Weighted cluster bounds for the t–J model on a chain with four-rings, pentagons and six sites per cell at n = 2/3

Spin-½ electrons move on an infinite one-dimensional lattice with sites A, B, C, D, E and F in each cell, and the operators c are projected so that no site is doubly occupied. Each cell's bonds, with the far end's cell offset in brackets, are of three types:
  α: A–B, A–F, B–E, E–F
  β: B–D, C–F, D–B(1), F–C(1)
  γ: E–A(1)
Coordination numbers are 3 for A and E, 4 for B and F, and 2 for C and D.

  H = Σ_bonds [−t T_ij + J(S_i·S_j − (1/4) n_i n_j)],

with T_ij = Σ_σ (c†_iσ c_jσ + h.c.), n_i = n_i↑ + n_i↓ and S_i the spin at i. Here t = 1 and J = 0.4. There are n = 2/3 electrons per site, or 4 per cell, and e is the ground-state energy per site. How well do clusters of 2 to 10 sites bound e from below?

Bounds are rounded outwards (lower ones down, upper ones up), and levels are rounded down unless marked “about”; a tiny safety margin can shift even round values. Unless stated otherwise, gaps and percentages come from the printed numbers.

Single bonds. Sharing each site's terms equally among its bonds writes H − μ Σ n_i, with μ = 1.6, as a sum of two-site operators h.
  α, 4 per cell (1 = A, 2 = B): h = −T_12 + 0.4 S_1·S_2 − 0.1 n_1 n_2 − (8/15) n_1 − 0.4 n_2. With N = 0 to 2 electrons the lowest levels are 0, −7/15 − (1/15)√226 ≥ −1.4689 and −4/3.
  β, 4 per cell (1 = B, 2 = D): h = −T_12 + 0.4 S_1·S_2 − 0.1 n_1 n_2 − 0.4 n_1 − 0.8 n_2. The levels are 0, −0.6 − 0.2√26 ≥ −1.6199 and −1.6.
  γ, 1 per cell (1 = E, 2 = A): h = −T_12 + 0.4 S_1·S_2 − 0.1 n_1 n_2 − (8/15)(n_1 + n_2). The levels are 0, −23/15 and −22/15.
A cell has ⟨Σ n_i⟩ = 4, so e ≥ [4 × (−1.4689) + 4 × (−1.6199) − 1.5334 + 1.6 × 4]/6 = −1.2481.

Upper bounds come from trial states. Uncorrelated sites, filled at random, have energy −1/15. A Fermi sea with one fixed spin direction on each site (a net spin of 0.33 per site) gives e ≤ −0.6681. Matrix-product states of bond dimension 16, 40 and 100 give e ≤ −0.7680, −0.7828 and −0.7888. A gap is the distance from a lower bound to −0.7888, relative to the energy −1/15 + 0.7888 ≈ 0.7221 gained over the uncorrelated sites.

Anderson's clusters. Averaging a ground state over the lattice's symmetries keeps its energy and gives equivalent terms equal means. The equivalent sites are A ~ E, B ~ F and C ~ D. So if a cluster operator h has the same total coefficient, for each type of term, as one cell of H − μ Σ n_i, then 6e − 4μ = ⟨h⟩, which is at least the lowest level λ of h over all sectors of particle number and Sᶻ. Each bound has its own best μ, and a cluster's means refer to a mixture of the lowest states of h with the right density. Several clusters (I, II, …) may share h, and then their λ add. In equal sharing, each of them counts once for every symmetric copy that it has per cell. The table gives the lower bound on e when each total is shared equally, and when the shares are optimized. Sites are named by position, so B1 is site B of cell 1.
row | sites | shape | bonds | largest sector | equal weights | optimized | gap | seconds
(a) | A0 C0 F0; B0 E0 A1 | path; path | 1α 1β; 1α 1γ | 6 | −1.2350 | −1.2105 | 58% | <0.1
(b) | B0 E0 A1; B0 D0 B1 | path; path | 1α 1γ; 2β | 6 | −1.2634 | −1.2001 | 57% | <0.1
(c) | B0 D0 E0 A1 | path | 1α 1β 1γ | 12 | −1.1249 | −1.1193 | 46% | <0.1
(d) | B0 D0 E0 A1 B1 | 5-ring | 2α 2β 1γ | 30 | −0.9507 | −0.9507 | 22% | <0.1
(e) | B0 D0 E0 F0 A1 | tree | 2α 1β 1γ | 30 | −1.0754 | −1.0342 | 34% | 0.1
(f) | A0 B0 D0 E0 F0 A1 | 4-ring, two dangling sites | 4α 1β 1γ | 90 | −1.0442 | −0.9827 | 27% | 0.2
(g) | B0 D0 E0 F0 A1 B1 | 5-ring, one dangling site | 3α 2β 1γ | 90 | −0.9542 | −0.9275 | 19% | 0.2
(h) | A0 B0 D0 E0 F0 A1 B1 | 4-ring, 5-ring | 5α 2β 1γ | 210 | −0.9254 | −0.8890 | 14% | 0.5
(i) | B0 D0 E0 F0 A1 B1 F1 | 5-ring, two dangling sites | 4α 2β 1γ | 210 | −0.9499 | −0.9169 | 18% | 0.2
(j) | B0 D0 E0 F0 A1 B1 C1 F1 | two 5-rings | 4α 4β 1γ | 560 | −0.8964 | −0.8964 | 15% | 0.2
(k) | A0 B0 D0 E0 F0 A1 B1 C1 F1 | 4-ring, two 5-rings | 6α 4β 1γ | 1680 | −0.8860 | −0.8748 | 12% | 1
(l) | B0 D0 E0 A1 B1 D1 E1 F1 A2 | 4-ring, 5-ring, two dangling sites | 5α 3β 2γ | 1680 | −0.9167 | −0.8563 | 9.3% | 4
(m) | A0 B0 D0 E0 F0 A1 B1 C1 E1 F1 | two 4-rings, two 5-rings | 8α 4β 1γ | 4200 | −0.8864 | −0.8632 | 10% | 3
(n) | B0 D0 E0 F0 A1 B1 D1 E1 F1 A2 | 4-ring, 5-ring, three dangling sites | 6α 3β 2γ | 4200 | −0.9210 | −0.8532 | 8.9% | 26
With equal weights (f), (g), (l), (m) and (n) each lose to some smaller cluster. Optimized, (k) with 9 sites beats every equal-weight row. At equal size, optimized (l) beats (k) and (n) beats (m) despite having fewer bonds.

Number the sites as listed, from 1. Row (a) has bonds α 13, β 23 in I and α 12, γ 23 in II. Its optimized weights, at μ = 0.62, round to
  h on I = −2.26 T_13 − 4 T_23 + 0.75 S_1·S_3 + 1.6 S_2·S_3 − 0.13 n_1 n_3 − 0.4 n_2 n_3 − 0.12 n_1 − 1.25 n_3 − 1.24 n_2.
  h on II = −1.74 T_12 − T_23 + 0.85 S_1·S_2 + 0.4 S_2·S_3 − 0.27 n_1 n_2 − 0.1 n_2 n_3 − 1.12 n_2 + 0.01 n_1.
With 0, 1, 2, … electrons the lowest levels are about 0.00, −5.73, −6.727, −4.42 on I; 0.00, −2.64, −3.016, −2.16 on II. The proved minima give e ≥ [−6.7271 − 3.0158 + 0.62 × 4]/6 ≥ −1.2105.

Row (f) has bonds α 12 15 24 45, β 23, γ 46. Its optimized weights, at μ = 0.96, round to
  h = −1.07 T_12 − 0.56 T_15 − 1.62 T_24 − 0.75 T_45 − 4 T_23 − T_46 + 0.46 S_1·S_2 − 0.03 S_1·S_5 + 1.08 S_2·S_4 + 0.09 S_4·S_5 + 1.6 S_2·S_3 + 0.4 S_4·S_6 + 0.05 n_1 n_2 − 0.78 n_1 n_5 + 0.86 n_2 n_4 − 0.53 n_4 n_5 − 0.4 n_2 n_3 − 0.1 n_4 n_6 − 0.06 n_1 − 1.49 n_4 − 0.37 n_6 − 2.66 n_2 + 0.74 n_5 − 1.92 n_3.
The levels are about 0.00, −6.71, −9.09, −9.62, −9.737, −9.735, −8.34. The proved minimum gives e ≥ [−9.7375 + 0.96 × 4]/6 ≥ −0.9830. A separate certificate, not shown, has less rounded coefficients, and its own minimum over all particle numbers gives −0.9827.

Row (g) has bonds α 13 34 56, β 12 26, γ 35. Its optimized weights, at μ = 0.66, round to
  h = −1.96 T_13 − 0.99 T_34 − 1.05 T_56 − 2.3 T_12 − 1.7 T_26 − T_35 + 0.72 S_1·S_3 + 0.35 S_3·S_4 + 0.53 S_5·S_6 + 0.73 S_1·S_2 + 0.87 S_2·S_6 + 0.4 S_3·S_5 + 0.53 n_1 n_3 − 0.44 n_3 n_4 − 0.49 n_5 n_6 − 0.14 n_1 n_2 − 0.26 n_2 n_6 − 0.1 n_3 n_5 − 1.46 n_3 + 0.14 n_5 − 1.53 n_1 + 0.28 n_4 − 0.07 n_6 − 1.32 n_2.
The levels are about 0.00, −4.80, −7.54, −8.202, −8.205, −7.93, −6.31. The proved minimum gives e ≥ [−8.2055 + 0.66 × 4]/6 ≥ −0.9276. A separate certificate with less rounded coefficients gives −0.9275.

Row (k) has bonds α 12 15 24 45 67 69, β 23 37 58 89, γ 46. In its certificate, at μ = 0.6, h is the sum over rows of the coefficient times the average of the operators.
operators | equal share | mean at equal shares (uncertified) | optimized coefficient, rounded
T_ij on α bonds, total −4:
  T_12, T_15 | 1/3 | 0.47 | −0.9
  T_24, T_45 | 1/3 | 0.44 | −1.89
  T_67, T_69 | 1/3 | 0.44 | −1.21
T_ij on β bonds, total −4:
  T_23, T_58 | 1/2 | 0.55 | −2.22
  T_37, T_89 | 1/2 | 0.57 | −1.78
S_i·S_j on α bonds, total 1.6:
  S_1·S_2, S_1·S_5 | 1/3 | −0.17 | 0.49
  S_2·S_4, S_4·S_5 | 1/3 | −0.07 | 0.96
  S_6·S_7, S_6·S_9 | 1/3 | −0.19 | 0.15
n_i n_j on α bonds, total −0.4:
  n_1 n_2, n_1 n_5 | 1/3 | 0.43 | 0.35
  n_2 n_4, n_4 n_5 | 1/3 | 0.34 | −0.12
  n_6 n_7, n_6 n_9 | 1/3 | 0.41 | −0.63
S_i·S_j on β bonds, total 1.6:
  S_2·S_3, S_5·S_8 | 1/2 | −0.10 | 1.09
  S_3·S_7, S_8·S_9 | 1/2 | −0.13 | 0.51
n_i n_j on β bonds, total −0.4:
  n_2 n_3, n_5 n_8 | 1/2 | 0.35 | 0.05
  n_3 n_7, n_8 n_9 | 1/2 | 0.37 | −0.45
n_i on A and E, total −1.2:
  n_1 | 1/3 | 0.75 | −0.41
  n_4 | 1/3 | 0.61 | −0.7
  n_6 | 1/3 | 0.67 | −0.09
n_i on B and F, total −1.2:
  n_2, n_5 | 1/2 | 0.63 | −1.36
  n_7, n_9 | 1/2 | 0.68 | 0.16
The terms that leave no choice add −T_46 + 0.4 S_4·S_6 − 0.1 n_4 n_6 − 1.2(n_3 + n_8)/2.
The levels are about 0.00, −2.74, −4.94, −6.41, −7.18, −7.646, −7.649, −7.41, −6.78, −5.92. The proved minimum gives e ≥ [−7.6489 + 0.6 × 4]/6 ≥ −0.8749. A separate certificate with less rounded coefficients gives −0.8748. Equal weights let ⟨n_1⟩ exceed ⟨n_4⟩ by 0.14, and the optimum brings both to about 0.67.

Reweighting (k) gains 0.0112, or 12% of its gap at equal weights. By the unrounded bounds of separate runs, reweighting only S_i·S_j gives 49% of that gain, only n_i gives 24%, only n_i n_j gives 15% and only T_ij gives 2%. Reweighting all but S_i·S_j gives 61%, all but n_i gives 96%, all but n_i n_j gives 97% and all but T_ij gives 74%.

The gap 0.0860 of (k) splits among the terms of H by the difference of their uncertified means:
term | coefficient per site | mean in the bound | in the best trial state | part of the gap
T_ij on α bonds | −2/3 | 0.4547 | 0.4783 | −0.016
T_ij on β bonds | −2/3 | 0.5566 | 0.4529 | 0.069
T_ij on γ bonds | −1/6 | 0.4448 | 0.4163 | 0.005
S_i·S_j on α bonds | 4/15 | −0.1182 | −0.0825 | 0.010
n_i n_j on α bonds | −1/15 | 0.3855 | 0.3346 | 0.003
S_i·S_j on β bonds | 4/15 | −0.1339 | −0.0748 | 0.016
n_i n_j on β bonds | −1/15 | 0.3641 | 0.3955 | −0.002
S_i·S_j on γ bonds | 1/15 | −0.0377 | −0.0247 | 0.001
n_i n_j on γ bonds | −1/60 | 0.4038 | 0.3887 | 0.0003

Result: −0.8532 ≤ e ≤ −0.7888, a gap of 8.9%. The lower bound comes from row (n), by a separate certificate that is not shown. The best mean-field energy found, −0.6681, is too high by 0.1207 to 0.1851.